A sum of squares for a multi-spin Ising model in a transverse field on an infinite decorated chain of three sites per cell

Each site has a spin ½ with Pauli matrices X, Y, Z, and a string is a product of these. H is the sum of h over all shifts of the site numbers by multiples of 3. Enclose the ground-state energy per cell, e₀, for
  (a) h = 4Z₁Z₂Z₅ + 4Z₂Z₃Z₅ + 4Z₂Z₄Z₅ − X₁ − 5X₂ − 2X₃
  (b) h = −Z₁Z₂Z₅ − Z₂Z₃Z₅ − Z₂Z₄Z₅ − X₁ − 4X₂ − 2X₃

Bounds are rounded outwards (lower ones down, upper ones up). Unless stated otherwise, percentages come from the rounded numbers as printed.

(a) Giving each term its own lowest eigenvalue, e₀ ≥ −20. The aim is to write the energy as a constant plus squares A†A, whose means cannot be negative. H is unchanged by shifts. Average the ground state over them, and write ≃ between operators that then have equal means. In A†A, two strings with real coefficients leave a cross term only if they commute, and a relative factor i reverses that. Take
  A₁ = 10 + 12Z₁Z₂Z₅ − 3X₁ − 4iZ₁Z₂Y₅
    A₁†A₁ = 269 + 240Z₁Z₂Z₅ − 60X₁ − 96X₅ + 24Y₁Z₂Y₅ ≃ 269 + 240Z₁Z₂Z₅ − 60X₁ − 96X₂ + 24Y₁Z₂Y₅
  A₂ = 10 + 3Z₂Z₃Z₅ − 6X₃ − 6Z₃Z₄
    A₂² = 181 + 60Z₂Z₃Z₅ − 120X₃ − 120Z₃Z₄ − 36Z₂Z₄Z₅
  A₃ = 9 + 2Z₂Z₃Z₅ + 7Z₂Z₄Z₅ − 6X₅ + iY₁Z₂Z₅ + 2iZ₂Z₃Y₅ + 2Z₃Z₄
    A₃†A₃ = 179 + 88Z₂Z₃Z₅ + 134Z₂Z₄Z₅ − 100X₅ + 64Z₃Z₄ + 4Z₃Z₄X₅ − 12Y₁Z₂Y₅ ≃ 179 + 88Z₂Z₃Z₅ + 134Z₂Z₄Z₅ − 100X₂ + 64Z₃Z₄ + 4Z₃Z₄X₅ − 12Y₁Z₂Y₅
Let W = A₁†A₁ + A₂² + 2A₃†A₃, and compare it with the energy term by term:
operator | coefficient in W | in 60h
Z₁Z₂Z₅ | 240 | 240
Z₂Z₃Z₅ | 60 + 2·88 = 236 | 240
Z₂Z₄Z₅ | −36 + 2·134 = 232 | 240
X₁ | −60 | −60
X₂ | −96 + 2·(−100) = −296 | −300
X₃ | −120 | −120
Y₁Z₂Y₅ | 24 + 2·(−12) = 0 | 0
Z₃Z₄ | −120 + 2·64 = 8 | 0
Z₃Z₄X₅ | 2·4 = 8 | 0
1 | 269 + 181 + 2·179 = 808 | 0
So 60h ≃ W − 808 + 4Z₂Z₃Z₅ + 8Z₂Z₄Z₅ − 4X₂ − 8Z₃Z₄ − 8Z₃Z₄X₅. As ⟨W⟩ ≥ 0 and no string's mean exceeds 1 in size, e₀ ≥ (−808 − 4 − 8 − 4 − 8 − 8)/60 = −14.

For an upper bound, take these blocks side by side (unnormalized, with Z = 1 on ↑), repeated every three sites:
  7|↓↑⟩ + |↓↓⟩ on sites 1 and 5, with ⟨X₁⟩ = 0, ⟨Z₁⟩ = −1, ⟨X₅⟩ = 7/25, ⟨Z₅⟩ = 24/25, ⟨Z₁Z₅⟩ = −24/25
  |↑⟩ + 4|↓⟩ on site 3, with ⟨X₃⟩ = 8/17, ⟨Z₃⟩ = −15/17
A term's mean is the product of its parts' means in the blocks. This gives ⟨h⟩ = 4·(−24/25)·(24/25) + 4·(24/25)·(−15/17)·(24/25) + 4·(24/25)·(−1)·(24/25) − 5·(7/25) − 2·(8/17) ≤ −12.9666.

Hence −14 ≤ e₀ ≤ −12.9666, a gap of 8.0% of the trial energy's depth below the spectrum's mean (at 0). A ring of 12 sites gives −13.129 (uncertified). Of the unrounded lower bound's slack in that ring, in shares rounded to add up, the squares in turn hold 25%, 6%, 47%, and the leftover terms 22%.

(b) Term by term, e₀ ≥ −10. Average as before. Take
  A₁ = 3 − 3X₁ − Z₁Z₄
    A₁² = 19 − 18X₁ − 6Z₁Z₄
  A₂ = 8 − 8X₃ − Z₁Z₃ − Z₃Z₄
    A₂² = 130 − 128X₃ − 16Z₁Z₃ − 16Z₃Z₄ + 2Z₁Z₄
  A₃ = 2 − 9Z₂Z₄Z₅ + 8iZ₂Z₄Y₅ + 2Z₁Z₄ + 2Z₃Z₄
    A₃†A₃ = 157 − 36Z₂Z₄Z₅ + 8Z₁Z₄ + 8Z₃Z₄ − 144X₅ − 36Z₁Z₂Z₅ − 36Z₂Z₃Z₅ + 8Z₁Z₃ ≃ 157 − 36Z₂Z₄Z₅ + 8Z₁Z₄ + 8Z₃Z₄ − 144X₂ − 36Z₁Z₂Z₅ − 36Z₂Z₃Z₅ + 8Z₁Z₃
Let W = 3A₁² + A₂² + 2A₃†A₃:
operator | in W | in 72h
Z₁Z₂Z₅ | 2·(−36) = −72 | −72
Z₂Z₃Z₅ | 2·(−36) = −72 | −72
Z₂Z₄Z₅ | 2·(−36) = −72 | −72
X₁ | 3·(−18) = −54 | −72
X₂ | 2·(−144) = −288 | −288
X₃ | −128 | −144
Z₁Z₄ | 3·(−6) + 2 + 2·8 = 0 | 0
Z₁Z₃ | −16 + 2·8 = 0 | 0
Z₃Z₄ | −16 + 2·8 = 0 | 0
1 | 3·19 + 130 + 2·157 = 501 | 0
So 72h ≃ W − 501 − 18X₁ − 16X₃. Thus e₀ ≥ (−501 − 18 − 16)/72 = −535/72 ≥ −7.4306.

For an upper bound, take the state with X₁ = X₂ = X₃ = 1, repeated every three sites. Only products of the fixed strings have nonzero means, so ⟨Z₁Z₂Z₅⟩ = ⟨Z₂Z₃Z₅⟩ = ⟨Z₂Z₄Z₅⟩ = 0. This gives ⟨h⟩ = −1 − 4 − 2 = −7.

Hence −7.4306 ≤ e₀ ≤ −7, a gap of 6.2% of the trial energy's depth below the spectrum's mean (at 0). A ring of 12 sites gives −7.172. The squares hold 15%, 8%, 74%, and the leftover terms 3%.